Exactly solvable pieces for the spin-1/2 Heisenberg model on the ruby lattice with centred squares, J = (1, 1, 1)

Spins 1/2 sit on the infinite ruby lattice with centred squares. Its 2D cell has nine sites (A1 to A6, B1 to B3), and A4(0,1) is A4 shifted by (0,1) cells. Each cell's 24 bonds form three symmetry classes:
class 1, J₁ = 1: A1–A3, A1–A5, A2–A4, A2–A6, A3–A5, A4–A6 (making triangles)
class 2, J₂ = 1: A1–A2, A1–A4(0,1), A2–A3(−1,0), A3–A6(0,1), A4–A5(−1,0), A5–A6 (making hexagons)
class 3, J₃ = 1: A1–B1, A1–B2, A2–B1, A2–B3(−1,0), A3–B2, A3–B3, A4–B2(0,−1), A4–B3(−1,0), A5–B1, A5–B3, A6–B1, A6–B2(0,−1) (spokes, making a connected net)
H = Σ J Sᵢ·Sⱼ counts each bond once, with ħ = 1. Bound the ground-state energy per site, e.

Decimal bounds are rounded outwards (lower ones down, upper ones up). Gaps and percentages come from the printed numbers.

Let cₖ be the mean of ⟨S·S⟩ over class k. The classes have 2/3, 2/3 and 4/3 bonds per site, so e = (2/3)c₁ + (2/3)c₂ + (4/3)c₃. An operator inequality on a small piece, averaged over its symmetry copies, constrains c₁, c₂ and c₃ in any state. Minimizing e under such constraints gives a lower bound. A piece's sites are numbered as listed, and a sum of spins shares its letter with its quantum number.

Single bonds allow −3/4 ≤ c₁, c₂, c₃ ≤ 1/4, so e ≥ −2, with the optimum c = (−3/4, −3/4, −3/4).

Stars.
(a) On the four-arm star {B1, A1, A2, A5, A6}, K = S₂+S₃+S₄+S₅ and T = S₁+K give S₁·K = (1/2)T(T+1) − (1/2)K(K+1) − 3/8, with minimum −3/2 at (K, T) = (2, 3/2) (next −1 at (1, 1/2), then 0 at (0, 1/2)). Its four bonds of class 3 give 4c₃ ≥ −3/2, which the last optimum's −3 violates.
(b) On the six-arm star {A1, A2, A3, A5, B1, B2, A4(0,1)}, K = S₂+…+S₇ and T = S₁+K give S₁·K = (1/2)T(T+1) − (1/2)K(K+1) − 3/8, with minimum −2 at (K, T) = (3, 5/2) (next −3/2 at (2, 3/2), then −1 at (1, 1/2)). Its bonds 1–3, 1–4 (class 1), 1–2, 1–7 (class 2) and 1–5, 1–6 (class 3) give 2c₁ + 2c₂ + 2c₃ ≥ −2, which the last optimum's −9/2 violates.
By (a) and (b), e = (1/6)(4c₃) + (1/3)(2c₁ + 2c₂ + 2c₃) ≥ −1/4 − 2/3 = −11/12, now at c = (−1/4, −3/8, −3/8).

Simplices.
(c) On the triangle {A1, A3, A5}, T = S₁+S₂+S₃ gives S₁·S₂ + S₁·S₃ + S₂·S₃ = (1/2)T(T+1) − 9/8, with minimum −3/4 at T = 1/2 (next 3/4 at 3/2). Its three bonds of class 1 give 3c₁ ≥ −3/4, which the last optimum's −3/4 just meets.
(d) The triangle {A1, A2, B1} has the levels of (c). Its bonds 1–2 (class 2) and 1–3, 2–3 (class 3) give c₂ + 2c₃ ≥ −3/4, which the last optimum's −9/8 violates.
By (c) and (d), e = (2/9)(3c₁) + (2/3)(c₂ + 2c₃) ≥ −1/6 − 1/2 = −2/3, now at c = (−1/4, −1/4, −1/4).

Complete multipartite pieces gain nothing, as c = (−1/4, −1/4, −1/4) still satisfies all 4 inequalities kept for these pieces, which aren't listed here.

Pieces with weighted inner bonds.
(e) On the bow tie {B1, A1, A2, A5, A6}, K = S₂+S₃, L = S₄+S₅, M = K+L and T = S₁+M give 2S₁·M + S₄·S₅ + S₂·S₃ = T(T+1) − M(M+1) + (1/2)L(L+1) + (1/2)K(K+1) − 9/4, with minimum −5/2 at (K, L, M, T) = (0, 1, 1, 1/2) and (1, 1, 2, 3/2) (next −3/2 at (0, 0, 0, 1/2) and (1, 1, 1, 1/2)), up to swapping like groups of sites. Its bonds 2–3, 4–5 (class 2) and 1–2, 1–3, 1–4, 1–5 (class 3), counted with their weights, give 2c₂ + 8c₃ ≥ −5/2, which the last optimum's −5/2 just meets.
(f) On the three-triangle windmill {A1, A2, B1, A3, A5, B2, A4(0,1)}, K = S₂+S₃, L = S₄+S₅, M = S₆+S₇, N = K+L+M and T = S₁+N give 2S₁·N + S₆·S₇ + S₄·S₅ + S₂·S₃ = T(T+1) − N(N+1) + (1/2)M(M+1) + (1/2)L(L+1) + (1/2)K(K+1) − 3, with minimum −13/4 at (K, L, M, N, T) = (0, 0, 1, 1, 1/2), (0, 1, 1, 2, 3/2) and (1, 1, 1, 3, 5/2) (next −9/4), up to swapping like groups of sites. Its bonds 1–4, 1–5, 4–5 (class 1), 1–2, 1–7 (class 2) and 1–3, 1–6, 2–3, 6–7 (class 3), counted with their weights, give 5c₁ + 4c₂ + 6c₃ ≥ −13/4, which the last optimum's −15/4 violates.
By (e) and (f), e = (1/15)(2c₂ + 8c₃) + (2/15)(5c₁ + 4c₂ + 6c₃) ≥ −1/6 − 13/30 = −3/5, now at c = (−11/60, −11/60, −4/15).

Trial states give upper bounds.
Point the spins in a plane, with A1 at 0°, A2 at 120°, A3 at 240°, A4 at 240°, A5 at 120°, A6 at 0°, B1 at 240°, B2 at 120°, B3 at 0° in every cell. Then c₁ = (1/4)cos 120°, c₂ = (1/4)cos 120° and c₃ = (1/4)cos 120°, so e ≤ −1/3 < −0.3333.
Put A3, A4 and B1 down and A1, A2, A5, A6, B2 and B3 up in every cell. Then 4 of 6, 4 of 6 and 8 of 12 bonds are antiparallel, so c = (−1/12, −1/12, −1/12) and e ≤ −2/9 < −0.2222.
On each antiparallel bond, with i up and j down, now apply exp(−2iθ SˣᵢSʸⱼ), and write s = sin θ, u = cos θ. These gates commute, and a partner of spin S shortens a site's mean spin by u^(2S). Summing 2S over a site's partners gives m = 3 (A1, A2, A5, A6), 6 (A3, A4), 4 (B1) and 2 (B2, B3). With g = uᵐ⁻¹, a gated bond's ⟨S·S⟩ is multiplied by gᵢgⱼ + s(gᵢ + gⱼ), and any other's by u^(2S) for each partner that its ends don't share:
  c₁ = (1/12)u² − (1/6)u⁷ − (1/6)su² − (1/6)su⁵
  c₂ = (1/12)u⁴ − (1/6)u⁷ − (1/6)su² − (1/6)su⁵
  c₃ = (1/12)u − (1/12)u⁵ − (1/12)u⁶ − (1/12)su − (1/12)su² − (1/12)su³ − (1/12)su⁵
At s = 0.3, c ≈ (−0.1290, −0.1358, −0.1372) and e ≤ −0.3594.
Or isolate the square {A1, A6, A2, A5} and the bonds {A3, B2} and {A4, B3(−1,0)}, repeated in every cell, and leave the other spin unpolarized. Rotation-averaged ground states make all other bonds vanish. On {A1, A6, A2, A5}, K = S₁+S₂, L = S₃+S₄ and T = K+L give K·L = (1/2)T(T+1) − (1/2)L(L+1) − (1/2)K(K+1), with minimum −2 at (K, L, T) = (1, 1, 0). So e ≤ (−2 − 2 × 3/4)/9 = −7/18 < −0.3888.

Each row keeps the pieces above it, except in the last column. Gaps run from the exact fractions above to the −7/18 of the product of pieces, relative to its magnitude.
pieces added | inequalities kept for these pieces (the strongest for each left side) | e ≥ | gap | e ≥ from these and single bonds
single bonds | 6 | −2.0000 | 414% | −2.0000
stars | 16 | −0.9167 | 136% | −0.9167
simplices | 3 | −0.6667 | 71% | −0.6667
complete multipartite pieces | 4 | −0.6667 | 71% | −0.6667
pieces with weighted inner bonds | 68 | −0.6000 | 54% | −0.6000
The last column also rests on:
  2c₁ + 2c₂ + 4c₃ ≥ −2, from equal weights on the square pyramid {B1, A1, A6, A2, A5}
  for complete multipartite pieces, e = (1/3)(2c₁ + 2c₂ + 4c₃) ≥ −2/3
Of the inequalities kept in all rows together, 84 aren't printed above, as no bound in the table needs them.

So −0.6000 ≤ e ≤ −0.3888. With e ≤ −7/18, single bonds and the lettered inequalities force −0.250 ≤ c₁ ≤ 0.167; −0.375 ≤ c₃ ≤ 0.209.

Varying J₂ alone also uses:
  5c₁ + 4c₂ ≥ −11/4, from weights 2 (1–2, 1–3, 1–4, 1–5) and 1 (4–5) on the 5-site piece {A1, A2, A4(0,1), A3, A5}
  4c₂ + 6c₃ ≥ −5/2, from weights 2 (1–2, 1–3, 1–4, 1–5) and 1 (2–3, 4–5) on the bow tie {A1, A2, B1, B2, A4(0,1)}
  2c₁ + 8c₃ ≥ −5/2, from weights 2 (1–2, 1–3, 1–4, 1–5) and 1 (2–3, 4–5) on the bow tie {B1, A1, A5, A2, A6}
The bound is then a broken line:
J₂ | optimal c | e ≥
0 to 4/7 | (−1/4, −1/8, −1/4) | −1/2 − (1/12)J₂
4/7 to 1 | (−11/60, −11/60, −4/15) | −43/90 − (11/90)J₂
1 to 4/3 | (−3/20, −1/4, −1/4) | −13/30 − (1/6)J₂
4/3 to 2 | (−3/20, −1/2, −1/12) | −19/90 − (1/3)J₂